Temple and Schur bounds for Cr₄ as an open chain of 4

All 4 sites are Cr³⁺ (s = 3/2). H = Σ J Sᵢ·Sⱼ over 3 bonds (model values, cm⁻¹):
J = 20 on 3–4
J = 9 on 1–2
J = 6 on 2–3
Bound E(S), the lowest energy of total spin S, and find the ground state's spin.

Bounds are rounded outwards (lower ones down, upper ones up), and the terms of Schur's sum are rounded up. Errors and differences come from the printed numbers.

With S(…) summing spins, H is H₀ = 9 S₁·S₂ + 20 S₃·S₄ plus V = 6 S₂·S₃. If S(1,2) and S(3,4) have spins a and b, H₀ has Kambe's levels ε = 4.5 a(a+1) + 10 b(b+1) − 108.75. Also 6 S₂·S₃ ≥ −6×(3/2)×(3/2 + 1) = −22.5.

By Weyl, a sector's nth level is at least its nth ε − 22.5; ρ is this bound for n = 2. Its first Kambe state has ⟨H⟩ = η ≥ E, where each bond of V adds J × projection factors × the dot product of the groups it joins. V's squared elements w to other states follow from 6j symbols, and only nonzero ones are listed. Temple gives E ≥ η − Σw/(ρ − η) if η < ρ. The Schur complement gives E ≥ L if L < ρ and Σ w/(ε − 22.5 − L) ≤ η − L.

S = 0, 4 multiplets: (a, b) = (0, 0) at ε = −108.75, (1, 1) at −79.75, (2, 2) at −21.75, (3, 3) at 65.25.
  η = −108.75 + 0 = −108.75, and ρ = −102.25.
  To (1, 1) at −79.75: w = 6²×75/16 = 168.75
  Temple: E ≥ −108.75 − 168.75/6.5 ≥ −134.72, worse than Weyl's −131.25.
  Schur: L = −118.9 works, as 168.75/16.65 ≤ 10.136 ≤ 10.15.

S = 1, 9 multiplets: (a, b) = (1, 0) at ε = −99.75, (0, 1) at −88.75, (1, 1) at −79.75, (2, 1) at −61.75, …
  η = −99.75 + 0 = −99.75, and ρ = −111.25.
  To (0, 1) at −88.75: w = 6²×25/16 = 56.25
  To (1, 1) at −79.75: w = 6²×5/8 = 22.5
  To (2, 1) at −61.75: w = 6²×5/2 = 90
  Temple fails, as η ≥ ρ.
  Schur: L = −116.02 works, as 56.25/4.77 + 22.5/13.77 + 90/31.77 ≤ 11.793 + 1.634 + 2.833 = 16.26 ≤ 16.27.

S = 2, 11 multiplets: (a, b) = (2, 0) at ε = −81.75, (1, 1) at −79.75, (2, 1) at −61.75, (0, 2) at −48.75, …
  η = −81.75 + 0 = −81.75, and ρ = −102.25.
  To (1, 1) at −79.75: w = 6²×3/2 = 54
  To (2, 1) at −61.75: w = 6²×15/8 = 67.5
  To (3, 1) at −34.75: w = 6²×21/16 = 47.25
  Temple fails, as η ≥ ρ.
  Schur: L = −105.08 works, as 54/2.83 + 67.5/20.83 + 47.25/47.83 ≤ 19.082 + 3.241 + 0.988 = 23.311 ≤ 23.33. Weyl's −104.25 is better.

Diagonalization certifies −114.2834 ≤ E(0) ≤ −114.2833. Errors from that upper end, relative to η − E ≈ −108.75 + 114.2833 = 5.5333, with Schur and Ritz keeping the lowest Kambe states exactly:
  Weyl: ≥ −131.25 (307%)
  Temple: ≥ −134.72 (369%)
  1 state: ≥ −118.9 (83%), ≤ −108.75 (100%)
  2 states: ≥ −114.314 (0.55%), ≤ −114.12 (3.0%)
  3 states: ≥ −114.2834 (<0.01%), ≤ −114.2830 (<0.01%)
Second-order perturbation theory, −108.75 − 168.75/29 ≈ −114.57, is too low by 5.2% of η − E.

For other spins Weyl gives E(3) ≥ −84.25 from (2, 1), E(4) ≥ −57.25 from (3, 1), E(5) ≥ −17.25 from (3, 2), and no less for the rest. That leaves S = 0 and 1 open. With every sector diagonalized, E(0) ≤ −114.2833 and any other spin has E ≥ −106.966, so 0 is lowest, by at least 7.3173 cm⁻¹.